CH₂⁷⁺ as a scalene triangle: a lower bound from the local energy of a combination of Slater functions

An electron moves around these fixed nuclei, with positions (x, y, z) in bohr:
  1: charge 6 at (−0.004, 0, 0)
  2: charge 1 at (0.406, 0.287, 0)
  3: charge 1 at (0.528, −0.373, 0)
E is the ground-state energy. In atomic units, without the constant repulsion between the nuclei, H = −∇²/2 + V, where V is the sum over the nuclei of −(charge)/(distance from the nucleus). Write Δ for ∇².
A variational calculation with many Gaussians gives E ≈ −21.561 (computed). The task is to prove a lower bound without a basis set.

Terms that are alike share a coefficient, and are written as sums:
  Σ is over all the nuclei
  Σ_A is over nucleus 1
  Σ_B is over nucleus 2
  Σ_C is over nucleus 3
  Σ_K is over the pair (1, 2), 0.50 apart
  Σ_L is over the pair (1, 3), 0.65 apart
  Σ_M is over the pair (2, 3), 0.67 apart
  Σ_T is over the triple (1, 2, 3)
Inside a sum, a, b and d are the electron's distances from the first, second and third nucleus. So |∇a| = 1 and Δa = 2/a, and c = ∇a·∇b is the cosine of the angle between the directions to the two nuclei. Also r² = x² + y² + z².

For a positive function P, which may have cusps but no kink across a surface, the local energy of φ = P is
  W = Hφ/φ = V − ΔP/(2P).
For any state ψ, integration by parts gives ⟨ψ|H − W|ψ⟩ = ∫|∇ψ − ψ∇φ/φ|²/2 ≥ 0, so E ≥ inf W (Barta's inequality). If P is a linear combination of fixed functions, W ≥ a given bound is one linear constraint on the coefficients for each point, so the best bound comes from linear programs, and needs no integrals. Only a few constraints are active. Adding a multiple of f to P changes W at the rate ((V − W)f − Δf/2)/P. The sum of these rates, weighted by the active constraints' Lagrange multipliers, is the rate at which the best bound starts to change, so it gives the coefficient's sign. The exception is an f that outgrows P far away, as a negative coefficient would then make P negative. Limits are for ε → 0⁺. Where W diverges, the constraint is that its leading coefficient is not negative, and the rates are those of that coefficient. The rates use the printed coefficients. Multipliers and optimized values are only computed. The multipliers add up to 1, apart from those where W diverges, and negligible ones are left out. “Proved” means that P > 0 and W ≥ the bound were verified for all configurations by interval arithmetic on boxes, with 1/r as a coordinate far away, and with each pole bounded through its coefficient. Proved bounds are rounded down, and the gaps and their percentages come from the bounds and E as printed.

Far away, W tends to −k²/2 if P falls off as exp(−kr), so the bound can only approach E if k ≤ √(−2E) ≈ 6.57. Start with equal orbitals on all the nuclei, P = Σ(exp(−5.6a)). At a nucleus, W has a pole with coefficient 5.6/P minus the charge. For one nucleus of each kind:
  nucleus 1: P ≈ 1.087, coefficient −0.848
  nucleus 2: P ≈ 1.084, coefficient 4.166
  nucleus 3: P ≈ 1.050, coefficient 4.333
A negative pole leaves W unbounded below, so this gives no bound.

Each new term comes from a scan of simple ones, with exponents and constants sized from the variational calculation. Every candidate in turn is added, with all the coefficients roughly optimized, and is set aside if that fails or makes them very large. One of the rest is picked by how close its bound comes to the computed E, with a penalty for a long formula. The other candidates shown are sampled afterwards, favouring those that gain, but leaving out any that beat it or nearly tie. Pairs of the candidates shown are tried too, though some may be skipped. A pair is kept only if it looks clearly better than those tried that include the term picked and have no tiny coefficient. The search also tries dropping a term that it added earlier. These tries are reported only when they are adopted.

Round 1. About 130 candidates are tried for a term βf, including these:
  f = Σ_A(exp(−10a)), Δf = Σ_A((100 − 20/a) exp(−10a)).
  f = Σ_K(ab exp(−5a − 5b)), Δf = Σ_K((2a/b + 2b/a − 10a(2 + c) − 10b(2 + c) + 2c + 50ab(1 + c)) exp(−5a − 5b)).
  f = Σ_L(b exp(−5.6a)), Δf = Σ_L((2/b − 11.2b/a + 31.36b − 11.2c) exp(−5.6a)). It outgrows P far away, so β ≥ 0.
  f = Σ_K(a exp(−5.6b)), Δf = Σ_K((2/a − 11.2a/b + 31.36a − 11.2c) exp(−5.6b)). It outgrows P far away, so β ≥ 0.
  f = Σ_A(exp(−5.6a)/(0.2 + a)), Δf = Σ_A((−11.2/(a(0.2 + a)) + 31.36/(0.2 + a) − 2/(a(0.2 + a)²) + 11.2/(0.2 + a)² + 2/(0.2 + a)³) exp(−5.6a)).
With all the coefficients optimized again:
  f | best β | bound
  Σ_A(exp(−10a)) | 0.70 | −29.2
  Σ_K(ab exp(−5a − 5b)) | −23 | −31.0
  Σ_L(b exp(−5.6a)) | no bound
  Σ_K(a exp(−5.6b)) | no bound
  Σ_A(exp(−5.6a)/(0.2 + a)) | 0.38 | −28.9
Keep Σ_A(exp(−5.6a)/(0.2 + a)), so that P = Σ(exp(−5.6a)) + β Σ_A(exp(−5.6a)/(0.2 + a)).
With β = 0.4, E ≥ −29 is proved, which leaves a gap of 7.4 to the computed E.
At the optimum, the active constraint is:
  (1) (0.16, 0.04, 0), 0.17 from nucleus 1: multiplier 1

Round 2. About 130 candidates are tried for a term γf, including these:
  f = y exp(−10√(0.05 + r²)), Δf = (100r²y/(0.05 + r²) + 10r²y/((0.05 + r²)√(0.05 + r²)) − 50y/√(0.05 + r²)) exp(−10√(0.05 + r²)).
  f = Σ_L((a + b)² exp(−2.8a − 2.8b)), Δf = Σ_L((4(a + b)/a − 5.6(a + b)²/a + 4(a + b)/b − 5.6(a + b)²/b + 4(1 + c) − 22.4(1 + c)(a + b) + 15.68(1 + c)(a + b)²) exp(−2.8a − 2.8b)). It outgrows P far away, so γ ≥ 0.
  f = y² exp(−5.6√(0.1 + r²))/(0.1 + r²), Δf = (2/(0.1 + r²) − 39.2y²/((0.1 + r²)√(0.1 + r²)) − 14y²/(0.1 + r²)² + 31.36r²y²/(0.1 + r²)² + 28r²y²/((0.1 + r²)²√(0.1 + r²)) + 8r²y²/(0.1 + r²)³) exp(−5.6√(0.1 + r²)).
  f = x exp(−5.6√(0.05 + r²))/(0.05 + r²), Δf = (−28x/((0.05 + r²)√(0.05 + r²)) − 10x/(0.05 + r²)² + 31.36r²x/(0.05 + r²)² + 28r²x/((0.05 + r²)²√(0.05 + r²)) + 8r²x/(0.05 + r²)³) exp(−5.6√(0.05 + r²)).
  f = Σ_B(exp(−5.6a)), Δf = Σ_B((31.36 − 11.2/a) exp(−5.6a)).
  f = y² exp(−10√(0.1 + r²)), Δf = (2 + 100r²y²/(0.1 + r²) + 10r²y²/((0.1 + r²)√(0.1 + r²)) − 70y²/√(0.1 + r²)) exp(−10√(0.1 + r²)).
One more from the sample is left out, because its weighted sum of rates is unreliable.
With all the coefficients optimized again:
  f | rate at (1) | best γ | bound
  y exp(−10√(0.05 + r²)) | 0.14 | no gain (meaning under about 1% of what is left to gain)
  Σ_L((a + b)² exp(−2.8a − 2.8b)) | −0.62 | no gain
  y² exp(−5.6√(0.1 + r²))/(0.1 + r²) | −0.93 | −0.52 | −28.6
  x exp(−5.6√(0.05 + r²))/(0.05 + r²) | 27 | 0.061 | −27.2
  Σ_B(exp(−5.6a)) | −1.6 | −0.98 | −26.2
  y² exp(−10√(0.1 + r²)) | −0.025 | −24 | −28.5
Keep Σ_B(exp(−5.6a)), so that P = Σ(exp(−5.6a)) + β Σ_A(exp(−5.6a)/(0.2 + a)) + γ Σ_B(exp(−5.6a)).
With γ = −0.97 and β = 0.07, E ≥ −26.2 is proved, which leaves a gap of 4.6.

Round 3. So far k = 5.6. Try other values in P = Σ(exp(−ka)) + β Σ_A(exp(−ka)/(0.2 + a)) + γ Σ_B(exp(−ka)), optimizing the coefficients for each:
  k = 4.7: −27.1
  k = 5.2: −26.8
  k = 5.6: −26.2
  k = 5.7: −26.0
  k = 6.1: −25.9
  k = 6.5: −26.8
Keep k = 6.1, so that P = Σ(exp(−6.1a)) + β Σ_A(exp(−6.1a)/(0.2 + a)) + γ Σ_B(exp(−6.1a)).
With γ = −0.95 and β = 0.002, E ≥ −25.9 is proved, which leaves a gap of 4.3.
At the optimum, the active constraints are:
  (1) (0.27, 0.04, 0), 0.28 from nuclei 1 and 2: multiplier 0.59
  (2) (0.24, −0.02, 0), 0.24 from nucleus 1: multiplier 0.41
  (3) (ε − 0.004, 0, 0), on nucleus 1: the coefficient of 1/ε in W, multiplier 0.48

Round 4. About 130 candidates are tried for a term δf, including these:
  f = Σ_C(a² exp(−6.1a)), Δf = Σ_C((6 − 36.6a + 37.21a²) exp(−6.1a)). It outgrows P far away, so δ ≥ 0.
  f = Σ_L(exp(−6.1a − 3.05b)), Δf = Σ_L((−12.2/a − 6.1/b + 9.3025(5 + 4c)) exp(−6.1a − 3.05b)).
  f = Σ_A(exp(−10a)).
  f = Σ_C(a³ exp(−6.1a)), Δf = Σ_C((12a − 48.8a² + 37.21a³) exp(−6.1a)). It outgrows P far away, so δ ≥ 0.
  f = Σ_A(exp(−6.1a)), Δf = Σ_A((37.21 − 12.2/a) exp(−6.1a)).
  f = Σ_K(ab exp(−7.5a − 7.5b)), Δf = Σ_K((2a/b + 2b/a − 15a(2 + c) − 15b(2 + c) + 2c + 112.5ab(1 + c)) exp(−7.5a − 7.5b)).
With all the coefficients optimized again:
  f | rates at (1), (2), (3) | weighted sum | best δ | bound
  Σ_C(a² exp(−6.1a)) | 0.24, 0.15, −0.047 | 0.18 | 0.84 | −25.8
  Σ_L(exp(−6.1a − 3.05b)) | 1.9, 3.3, 0.010 | 2.5 | 0.92 | −25.1
  Σ_A(exp(−10a)) | −3.9, −3.8, 3.9 | −2.0 | −0.22 | −25.6
  Σ_C(a³ exp(−6.1a)) | 0.12, 0.047, −0.030 | 0.076 | 1.6 | −25.8
  Σ_A(exp(−6.1a)) | 1.5, 2.0, 0.075 | 1.7 | 31 | −23.9
  Σ_K(ab exp(−7.5a − 7.5b)) | 0.16, 0.087, −0.011 | 0.12 | 16 | −25.5
Keep Σ_A(exp(−6.1a)), so that P = Σ(exp(−6.1a)) + β Σ_A(exp(−6.1a)/(0.2 + a)) + γ Σ_B(exp(−6.1a)) + δ Σ_A(exp(−6.1a)).
With δ = 30, γ = 2 and β = −0.08, E ≥ −24 is proved, which leaves a gap of 2.4.
At the optimum, the active constraints are:
  (1) (0.25, 0.09, 0), 0.25 from nucleus 2: multiplier 1
  (2) (ε − 0.004, 0, 0), on nucleus 1: the coefficient of 1/ε in W, multiplier 0.69

Round 5. The term Σ_A(exp(−6.1a)/(0.2 + a)) now adds little, as the others alone can reach −23.98.
Drop it, so that P = Σ(exp(−6.1a)) + γ Σ_B(exp(−6.1a)) + δ Σ_A(exp(−6.1a)).
With δ = 30 and γ = 2, E ≥ −24 is proved, which leaves a gap of 2.4.
At the optimum, the active constraint is:
  (1) (0.24, 0.09, 0), 0.26 from nuclei 1 and 2: multiplier 1

Round 6. About 130 candidates are tried for a term βf, including these:
  f = Σ_K(exp(−3.05a − 3.05b)), Δf = Σ_K((−6.1/a − 6.1/b + 18.605(1 + c)) exp(−3.05a − 3.05b)).
  f = x exp(−10√(0.1 + r²)), Δf = (100r²x/(0.1 + r²) + 10r²x/((0.1 + r²)√(0.1 + r²)) − 50x/√(0.1 + r²)) exp(−10√(0.1 + r²)).
  f = Σ_A(a² exp(−15a)), Δf = Σ_A((6 − 90a + 225a²) exp(−15a)).
  f = Σ_A(a² exp(−10a)), Δf = Σ_A((6 − 60a + 100a²) exp(−10a)).
With all the coefficients optimized again:
  f | rate at (1) | best β | bound
  Σ_K(exp(−3.05a − 3.05b)) | 0.52 | 1.9 | −23.17
  x exp(−10√(0.1 + r²)) | 0.019 | 30 | −22.75
  Σ_A(a² exp(−15a)) | 0.0022 | no gain
  Σ_A(a² exp(−10a)) | 0.012 | 40 | −23.50
Keep x exp(−10√(0.1 + r²)), so that P = Σ(exp(−6.1a)) + γ Σ_B(exp(−6.1a)) + δ Σ_A(exp(−6.1a)) + βx exp(−10√(0.1 + r²)).
With β = 30, δ = 10 and γ = 0.1, E ≥ −22.77 is proved, which leaves a gap of 1.2.
At the optimum, the active constraints are:
  (1) (0.38, −0.06, 0), 0.35 from nuclei 2 and 3: multiplier 0.67
  (2) (−0.24, 0.02, 0), 0.24 from nucleus 1: multiplier 0.33

Round 7. The term Σ_B(exp(−6.1a)) now adds little, as the others alone can reach −22.75.
Drop it, so that P = Σ(exp(−6.1a)) + δ Σ_A(exp(−6.1a)) + βx exp(−10√(0.1 + r²)).
With β = 30 and δ = 10, E ≥ −22.77 is proved, which leaves a gap of 1.2.
At the optimum, the active constraints are:
  (1) (0.38, −0.06, 0), 0.35 from nuclei 2 and 3: multiplier 0.67
  (2) (−0.24, 0.02, 0), 0.24 from nucleus 1: multiplier 0.33

Round 8. About 130 candidates are tried for a term γf, including these:
  f = Σ_T(exp(−2.1a − 2.1b − 2.1d)).
  f = x exp(−6.1√(0.05 + r²))/(0.05 + r²), Δf = (−30.5x/((0.05 + r²)√(0.05 + r²)) − 10x/(0.05 + r²)² + 37.21r²x/(0.05 + r²)² + 30.5r²x/((0.05 + r²)²√(0.05 + r²)) + 8r²x/(0.05 + r²)³) exp(−6.1√(0.05 + r²)).
  f = Σ_K(b exp(−6.1a)), Δf = Σ_K((2/b − 12.2b/a + 37.21b − 12.2c) exp(−6.1a)). It outgrows P far away, so γ ≥ 0.
  f = Σ_K(ab exp(−3.05a − 3.05b)), Δf = Σ_K((2a/b + 2b/a − 6.1a(2 + c) − 6.1b(2 + c) + 2c + 18.605ab(1 + c)) exp(−3.05a − 3.05b)). It outgrows P far away, so γ ≥ 0.
With all the coefficients optimized again:
  f | rates at (1), (2) | weighted sum | best γ | bound
  Σ_T(exp(−2.1a − 2.1b − 2.1d)) | 1.4, −0.078 | 0.91 | 7.9 | −22.27
  x exp(−6.1√(0.05 + r²))/(0.05 + r²) | 0.61, −3.9 | −0.88 | −0.14 | −22.67
  Σ_K(b exp(−6.1a)) | −0.20, 0.51 | 0.034 | no gain
  Σ_K(ab exp(−3.05a − 3.05b)) | 0.11, 0.0068 | 0.076 | 5.3 | −22.64
Keep Σ_T(exp(−2.1a − 2.1b − 2.1d)), so that P = Σ(exp(−6.1a)) + δ Σ_A(exp(−6.1a)) + βx exp(−10√(0.1 + r²)) + γ Σ_T(exp(−2.1a − 2.1b − 2.1d)).
With γ = 8, β = 76 and δ = 38, E ≥ −22.28 is proved, which leaves a gap of 0.72.
At the optimum, the active constraints are:
  (1) (0.18, 0.26, 0), 0.23 from nucleus 2: multiplier 0.5
  (2) (0.05, 0.01, 0), 0.055 from nucleus 1: multiplier 0.3
  (3) (−0.23, 0.02, 0), 0.23 from nucleus 1: multiplier 0.2

Round 9. About 130 candidates are tried for a term ηf, including these:
  f = Σ_T(abd exp(−2.1a − 2.1b − 2.1d)).
  f = Σ_K((b² − a²) exp(−10b)), Δf = Σ_K((20a²/b − 60b − 100a² + 40ac + 100b²) exp(−10b)).
  f = Σ_K(exp(−3.05a − 3.05b)/(a + b)), Δf = Σ_K((−6.1/(a(a + b)) − 6.1/(b(a + b)) + 18.605(1 + c)/(a + b) − 2/(a(a + b)²) − 2/(b(a + b)²) + 12.2(1 + c)/(a + b)² + 4(1 + c)/(a + b)³) exp(−3.05a − 3.05b)).
  f = Σ_M((b² − a²) exp(−10b)), Δf = Σ_M((20a²/b − 60b − 100a² + 40ac + 100b²) exp(−10b)).
  f = Σ_L((a + b)² exp(−3.05a − 3.05b)), Δf = Σ_L((4(a + b)/a − 6.1(a + b)²/a + 4(a + b)/b − 6.1(a + b)²/b + 4(1 + c) − 24.4(1 + c)(a + b) + 18.605(1 + c)(a + b)²) exp(−3.05a − 3.05b)). It outgrows P far away, so η ≥ 0.
  f = Σ_K(exp(−3.05a − 3.05b)).
  f = Σ_L((a − b)² exp(−3.05a − 3.05b)), Δf = Σ_L((4(a − b)/a − 6.1(a − b)²/a − 4(a − b)/b − 6.1(a − b)²/b + 4(1 − c) + 18.605(1 + c)(a − b)²) exp(−3.05a − 3.05b)).
With all the coefficients optimized again:
  f | rates at (1), (2), (3) | weighted sum | best η | bound
  Σ_T(abd exp(−2.1a − 2.1b − 2.1d)) | −0.000020, −0.017, −0.0013 | −0.0054 | no gain
  Σ_K((b² − a²) exp(−10b)) | 0.14, −0.0052, −0.00086 | 0.068 | 1.7 | −22.17
  Σ_K(exp(−3.05a − 3.05b)/(a + b)) | 1.3, 0.12, −0.12 | 0.66 | 1.9 | −21.95
  Σ_M((b² − a²) exp(−10b)) | −0.00059, −0.00085, −0.000065 | −0.00056 | no gain
  Σ_L((a + b)² exp(−3.05a − 3.05b)) | 0.025, −0.18, 0.0019 | −0.041 | no gain
  Σ_K(exp(−3.05a − 3.05b)) | 0.51, −0.22, −0.041 | 0.18 | 3.9 | −21.99
  Σ_L((a − b)² exp(−3.05a − 3.05b)) | −0.00012, 0.021, 0.0034 | 0.0069 | 14 | −22.19
Keep Σ_K(exp(−3.05a − 3.05b)/(a + b)), so that P = Σ(exp(−6.1a)) + δ Σ_A(exp(−6.1a)) + βx exp(−10√(0.1 + r²)) + γ Σ_T(exp(−2.1a − 2.1b − 2.1d)) + η Σ_K(exp(−3.05a − 3.05b)/(a + b)).
With η = 2, γ = 9, β = 80 and δ = 63, E ≥ −21.96 is proved, which leaves a gap of 0.40.

In all, P = Σ(exp(−6.1a)) + 63 Σ_A(exp(−6.1a)) + 80x exp(−10√(0.1 + r²)) + 9 Σ_T(exp(−2.1a − 2.1b − 2.1d)) + 2 Σ_K(exp(−3.05a − 3.05b)/(a + b))
gives E ≥ −21.96. The gap is 1.9% of the binding energy, −E.